Handy–Bessis bounds for the well x⁶ + x⁴ − x² − x

A particle on the whole line has H = ½p² + V, with V = x⁶ + x⁴ − x² − x and ħ = m = 1. Bound the lowest level, E₀.

Bounds, including derived ones, are rounded outwards (lower ones down, upper ones up). Widths come from the printed numbers.

The lowest state has no node, so μₜ = ∫xᵗψ dx are the moments of a positive measure. For a test function h, (H − E)h = R with
  R = −0.5h″ + (x⁶ + x⁴ − x² − x − E)h.
At E = E₀, ∫Rψ dx = 0. Taking h = xᵗ gives
  μₜ₊₆ + μₜ₊₄ − μₜ₊₂ − μₜ₊₁ − Eμₜ − 0.5t(t − 1)μₜ₋₂ = 0
With μ₀ = 1, in terms of E, μ₁, μ₂, μ₃, μ₄ and μ₅,
  μ₆ = E + μ₁ + μ₂ − μ₄
  μ₇ = Eμ₁ + μ₂ + μ₃ − μ₅
  μ₈ = 1 − E − μ₁ − μ₂ + Eμ₂ + μ₃ + 2μ₄
  μ₉ = 3μ₁ − Eμ₁ − μ₂ − μ₃ + Eμ₃ + μ₄ + 2μ₅

Their Hankel matrix must be positive. For instance,
  μ₄μ₆ − μ₅² = Eμ₄ + μ₁μ₄ + μ₂μ₄ − μ₄² − μ₅² ≥ 0
Where that fails, some h has R > 0, which the integral above forbids at E₀. At E = −0.25,
  h = x⁴ − x³ − 4x² + 1.4x + 6.2
  h″ = 12x² − 6x − 8
  R = x¹⁰ − x⁹ − 3x⁸ + 0.4x⁷ + 1.2x⁶ + 1.4x⁵ + 11.45x⁴ + 2.35x³ − 14.6x² − 2.85x + 5.55
R is positive, with minimum 0.093 at x ≈ 0.757. As h > 0 too, the local energy E + R/h exceeds E, and E₀ > −0.25 (Barta).
At E = 1,
  h = x⁶ − x⁵ − 10x⁴ + 6x³ + 40x² − 7x − 44
  h″ = 30x⁴ − 20x³ − 120x² + 36x + 80
  R = x¹² − x¹¹ − 9x¹⁰ + 5x⁹ + 29x⁸ − x⁷ + 6x⁶ − 2x⁵ − 95x⁴ − 29x³ + 71x² + 33x + 4
R is positive, with minimum 0.25 at x ≈ −0.232. Here h changes sign at x ≈ −1.32 and 1.30. Kept only where h < 0, so that hR < 0, the test function is a trial state of energy below E, so E₀ < 1.
The table has the best bounds found as more moments are used, each with an exactly checked h. Diagonalization guides the search for E. The interval's width is relative to the first excitation energy, E₁ − E₀ ≈ 2.07.

moments up to | matrix size | E₀ | width | seconds
x⁶ | 4 | ≥ −0.9 | — | 0.02
x⁸ | 5 | ≥ −0.9 | — | 0.02
x¹⁰ | 6 | ≥ −0.2 | — | 0.02
x¹² | 7 | [0.25, 0.92] | 0.32 | 0.03
x¹⁴ | 8 | [0.25, 0.55] | 0.14 | 0.04
x¹⁶ | 9 | [0.41, 0.53] | 0.058 | 0.04
x²⁰ | 11 | [0.448, 0.4687] | 0.010 | 0.06
x²⁴ | 13 | [0.4629, 0.4658] | 0.0014 | 0.08
x²⁸ | 15 | [0.46365, 0.46400] | 1.7×10⁻⁴ | 0.1
x³² | 17 | [0.463766, 0.463819] | 2.6×10⁻⁵ | 0.2
x⁴⁰ | 21 | [0.46380593, 0.46380671] | 3.8×10⁻⁷ | 0.3

Any positive factor may multiply both the measure and the test function, which changes the recursion. With moments up to x¹⁶, and factors scaled to the diagonalized state's size:

factor | E₀ | width
exp(−0.4x²) | [0.40, 0.484] | 0.041
exp(−x²) | [0.449, 0.486] | 0.018
exp(−2x²) | [0.444, 0.473] | 0.014
exp(−0.3x⁴) | [0.4588, 0.4668] | 0.0039
exp(−0.6x⁴) | ≤ 0.474 | —
exp(−1.6x⁴) | ≤ 0.58 | —

With the factor exp(−0.3x⁴),
  R = −0.5h″ + 1.2x³h′ + (0.28x⁶ + x⁴ + 0.8x² − x − E)h
  0.28μₜ₊₆ + μₜ₊₄ + 0.4(3t + 2)μₜ₊₂ − μₜ₊₁ − Eμₜ − 0.5t(t − 1)μₜ₋₂ = 0
At E = 0.45,
  h = x⁸ − 4x⁷ − 3x⁶ + 23x⁵ + 14x⁴ − 66x³ − 75x² + 89.8x + 163.6
  h′ = 8x⁷ − 28x⁶ − 18x⁵ + 115x⁴ + 56x³ − 198x² − 150x + 89.8
  h″ = 56x⁶ − 168x⁵ − 90x⁴ + 460x³ + 168x² − 396x − 150
  R = 0.28x¹⁴ − 1.12x¹³ + 0.16x¹² + 2.44x¹¹ + 11.32x¹⁰ − 33.28x⁹ − 27.45x⁸ + 120.344x⁷ − 0.442x⁶ − 140.95x⁵ + 28.3x⁴ + 54.3x³ − 9.17x² − 6.01x + 1.38
R is positive, with minimum 0.098 at x ≈ 1.01. Also h > 0, so E₀ > 0.45.
At E = 0.49,
  h = x⁸ + 10x⁷ + 10x⁶ − 110x⁵ − 80x⁴ + 370x³ + 440x² − 534x − 911.6
  h′ = 8x⁷ + 70x⁶ + 60x⁵ − 550x⁴ − 320x³ + 1110x² + 880x − 534
  h″ = 56x⁶ + 420x⁵ + 300x⁴ − 2200x³ − 960x² + 2220x + 880
  R = 0.28x¹⁴ + 2.8x¹³ + 3.8x¹² − 20.8x¹¹ − 2x¹⁰ + 84.6x⁹ + 112.71x⁸ − 542.42x⁷ − 186.148x⁶ + 1017.9x⁵ + 15.6x⁴ − 589.3x³ + 69.12x² + 63.26x + 6.684
R is positive, with minimum 0.33 at x ≈ 0.679. Here h changes sign at x ≈ −1.46 and 1.92, so E₀ < 0.49.

moments up to | E₀ with this factor | width | seconds
x⁶ | ≥ −0.25 | — | 0.02
x⁸ | [−0.25, 1.5] | 0.85 | 0.03
x¹⁰ | [0.32, 0.91] | 0.29 | 0.04
x¹² | [0.39, 0.52] | 0.063 | 0.04
x¹⁴ | [0.453, 0.482] | 0.014 | 0.03
x¹⁶ | [0.4588, 0.4668] | 0.0039 | 0.04
x²⁰ | [0.46343, 0.46404] | 2.9×10⁻⁴ | 0.05
x²⁴ | [0.463780, 0.463823] | 2.1×10⁻⁵ | 0.08
x²⁸ | [0.4638044, 0.4638075] | 1.5×10⁻⁶ | 0.1
x³² | [0.46380616, 0.46380637] | 1.0×10⁻⁷ | 0.2

Perturbation theory about the oscillator 2x², whose lowest state is exp(−x²), multiplies that state by 1 + h₁ + h₂ + …, with
  h₁ = (96x + 63x² − 54x⁴ − 16x⁶)/192
  h₂ = (−14400x + 168795x² + 10560x³ + 88425x⁴ − 61056x⁵ + 20700x⁶ − 15360x⁷ + 23940x⁸ + 10944x¹⁰ + 1280x¹²)/368640
Its partial sums, of the terms as rounded, compare with the best bounds on E₀ as follows.

order | energy term | sum | (sum − nearer bound)/(E₁ − E₀)
0 and 1 | 43/64 ≈ 0.672 | 0.672 | 0.10
2 | −3751/8192 ≈ −0.458 | 0.214 | −0.12
3 | ≈ 2.392 | 2.606 | 1.0
4 | ≈ −29.935 | −27.329 | −13

Let E* be the lowest level for V = x⁶ + x⁴ − x² − 0.5x. With test functions exp(−0.3x⁴) h,
  R = −0.5h″ + 1.2x³h′ + (0.28x⁶ + x⁴ + 0.8x² − 0.5x − E)h
  0.28μₜ₊₆ + μₜ₊₄ + 0.4(3t + 2)μₜ₊₂ − 0.5μₜ₊₁ − Eμₜ − 0.5t(t − 1)μₜ₋₂ = 0
  μ₆ = (50E + 25μ₁ − 40μ₂ − 50μ₄)/14
  μ₇ = (50Eμ₁ + 25μ₂ − 100μ₃ − 50μ₅)/14
  μ₈ = (350 − 1250E − 625μ₁ + 1000μ₂ + 350Eμ₂ + 175μ₃ + 130μ₄)/98
At E = 0.44,
  h = x⁴ − x³ − 4x² + 1.5x + 8
  h′ = 4x³ − 3x² − 8x + 1.5
  h″ = 12x² − 6x − 8
  R = 0.28x¹⁰ − 0.28x⁹ − 0.12x⁸ − 0.58x⁷ + 3.84x⁶ − 3.4x⁵ − 4.74x⁴ + 5.44x³ + 1.41x² − 1.66x + 0.48
R is positive, with minimum 0.21 at x ≈ 0.291. Also h > 0, so E* > 0.44.
At E = 0.6,
  h = x⁶ − 2x⁵ − 6x⁴ + 8x³ + 24x² − 12x − 42.2
  h′ = 6x⁵ − 10x⁴ − 24x³ + 24x² + 48x − 12
  h″ = 30x⁴ − 40x³ − 72x² + 48x + 48
  R = 0.28x¹² − 0.56x¹¹ − 0.68x¹⁰ + 0.24x⁹ + 8.72x⁸ − 9.46x⁷ − 21.016x⁶ + 27.4x⁵ + 19.2x⁴ − 20.8x³ − 6.16x² + 4.3x + 1.32
R is positive, with minimum 0.065 at x ≈ −0.358. Here h changes sign at x ≈ −1.52 and 2.10, so E* < 0.6.
Moments up to x³² put E* in [0.55890697, 0.55890716], and E* − E₀ in [0.0951006, 0.0951010].